The 2pπ level of Li²⁺ beside an antiproton at R = 2.5 bohr

An electron in ℝ³ has H = −½Δ − 3/r_A + 1/r_B in atomic units, with A and B fixed 2.5 apart. In ξ = (r_A+r_B)/2.5 and η = (r_B−r_A)/2.5, 2pπ has axial angular momentum m = 1, no node in ξ and no node in η. We enclose the 2pπ eigenvalue E.

Bounds are rounded outwards (lower ones down, upper ones up). Gaps and percentages come from the printed numbers, unless stated otherwise.

At R = 0 the level is the 2p state of charge 2, at −1/2. At large R, 2pπ becomes A's n = 2 parabolic state with n₁ = 0, n₂ = 0, at −9/8.

With E = −(8/25)p², 2r_Ar_B(H−E) splits into
X = −∂(ξ²−1)∂ + 1/(ξ²−1) + p²(ξ²−1) − 5ξ on ξ > 1 and Y = −∂(1−η²)∂ + 1/(1−η²) + p²(1−η²) − 10η on |η| < 1.
Let α be X's lowest eigenvalue, and β Y's lowest. Both grow with p, and they cancel at the p of 2pπ. So any p and λ with α ≥ λ ≥ −β prove E ≥ −(8/25)p², and the reverse inequalities prove the reverse.

For a lower bound take p = 1.565 and λ = 0.1, and put ν = 5/2p = 500/313 and x = 3.13(ξ−1). Expand in Laguerre functions, f = √x e^(−x/2) Σ cₖLₖ⁽¹⁾(x), whose squared norms go as the binomials C(k+1,1). X is the diagonal 6.26(k+1) − ν(ν−1) − 5, plus D†D with D = x d/dx + x/2 − 187/313, minus 1.565/(x+6.26). D†D is a sum of squares that link neighbouring k. The last term is −1/4 plus more squares, since f²x/(x+6.26) is the minimum of (f−d)² + xd²/6.26 over a second series d with coefficients dₖ. Dropping the squares that reach k ≥ 2 can only lower X − 0.1. It leaves a diagonal tail ≥ 12.4 and this form, exact in the proof and rounded here:
−0.04438c₀² + 12.43c₁² + (0.09744c₀ + 2c₁)² + 0.25(c₀ − d₀)² + 0.5(c₁ − d₁)² + 0.07987(d₀ − d₁)².
Gaussian elimination, here and below on the exact form, gives the pivots 0.330 (d₀), 0.0256 (c₀), 0.418 (d₁), 15.4 (c₁). Each negative one counts an eigenvalue under λ, and with no negative pivot, α ≥ 0.1.

On series Σ (2l+1)uₗPₗ⁽¹⁾(η) of associated Legendre functions, Y + 0.1 has the form Σ C(l+1,2)[(2l+1)(l²+l−9.9)uₗ² + 10(l+2)(uₗ−uₗ₊₁)² + 2.449225(l+2)(l+3)(uₗ−uₗ₊₂)²/(2l+3)]. Dropping the squares that reach l ≥ 7 leaves a tail ≥ 46.1 and this symmetric 6×6 band matrix:
l | diagonal | to l+1 | to l+2 | pivot
1 | 12.18 | −30 | −5.878 | 12.2
2 | 112.5 | −120 | −20.99 | 38.6
3 | 563.1 | −300 | −48.98 | 91.6
4 | 1924 | −600 | −93.52 | 392
5 | 5015 | −1050 | – | 3357
6 | 9907 | – | – | 9426
With no negative pivot, β ≥ −0.1 and E ≥ −(8/25)(1.565)² ≥ −0.7838.

For an upper bound keep every square, but set the coefficients with k ≥ 2 or l ≥ 7 to zero, which can only raise α and β. At p = 1.555, λ = 0.08 and ν = 500/311, X − 0.08 gives
−0.08704c₀² + 12.27c₁² + (0.1077c₀ + 2c₁)² + 2(−0.8923c₁)² + 0.25(c₀ − d₀)² + 0.5(c₁ − d₁)² + 0.08039(d₀ − d₁)² + 0.2412d₁²,
which is about −0.11 at (d₀, c₀, d₁, c₁) = (2, 3, 0, 0), so α < 0.08. Y + 0.08 gives Σ C(l+1,2)[(2l+1)(l²+l−9.92)uₗ² + 10(l+2)(uₗ−uₗ₊₁)² + 2.418025(l+2)(l+3)(uₗ−uₗ₊₂)²/(2l+3)], which is about −17 at (u₁, u₂, u₃, u₄, u₅, u₆) = (50, 19, 5, 1, 0, 0). So β < −0.08 and E < −0.7737.

Keeping N Laguerre and L Legendre terms, and tuning p, gives these bounds on E. The spreads are the distances between the two bounds on α, and on β, at the true p.
N | L | α spread | β spread | lower | upper | gap/(−E) | time
0 | 0 | – | – | −3.42 | none | – | 8 ms
2 | 2 | 0.002 | 6 | −1.97 | −0.66 | 168% | 10 ms
2 | 4 | 0.002 | 0.2 | −0.803 | −0.776 | 3.5% | 9 ms
2 | 6 | 0.002 | 0.0005 | −0.77832 | −0.77802 | 0.039% | 7 ms
3 | 8 | 0.0001 | 2×10⁻⁷ | −0.778071 | −0.778057 | 0.0018% | 7 ms
4 | 8 | 9×10⁻⁶ | 2×10⁻⁷ | −0.7780609 | −0.7780596 | 0.00017% | 6 ms
5 | 8 | 1×10⁻⁶ | 2×10⁻⁷ | −0.77806000 | −0.77805983 | 2.2×10⁻⁵% | 8 ms
6 | 10 | 1×10⁻⁷ | 4×10⁻¹¹ | −0.778059879 | −0.778059861 | 2.3×10⁻⁶% | 9 ms
The first row, with no squares, solves 4p + 2.5/p − 6.25/p² = 13.25. With long cuts but one whole group of squares omitted, the bound is −1.68 without 10(1−η) (116% too low), −1.05 without p²(1−η²) (35% too low), −0.7853 without the differences of the dₖ (0.93% too low) and −0.7793 without D†D (0.16% too low).

Uncertified, the eigenfunctions of X and Y for 2pπ have ⟨ξ⟩ = 1.653, ⟨ξ²⟩ = 2.946, ⟨η⟩ = 0.596 and ⟨η²⟩ = 0.427. So ⟨1/r_A⟩ = (4/5)(1.653 + 0.596)/(2.946 − 0.427) = 0.714, ⟨1/r_B⟩ = (4/5)(1.653 − 0.596)/(2.946 − 0.427) = 0.336. Their unrounded values give ⟨−½Δ⟩ = 1.03 and, by the virial theorem, dE/dR = −0.10.

Stretching the pair in 2pπ, cuts that reach a gap of 0.01% before rounding give:
R | p | N | L | E
1.2 | 0.66 | 4 | 5 | [−0.61190, −0.61186]
2.5 | 1.6 | 3 | 6 | [−0.77813, −0.77805]
4 | 2.7 | 2 | 8 | [−0.88826, −0.88819]
6 | 4.2 | 2 | 9 | [−0.96212, −0.96207]
10 | 7.2 | 2 | 11 | [−1.0259, −1.0257]
20 | 15 | 2 | 15 | [−1.0752, −1.0750]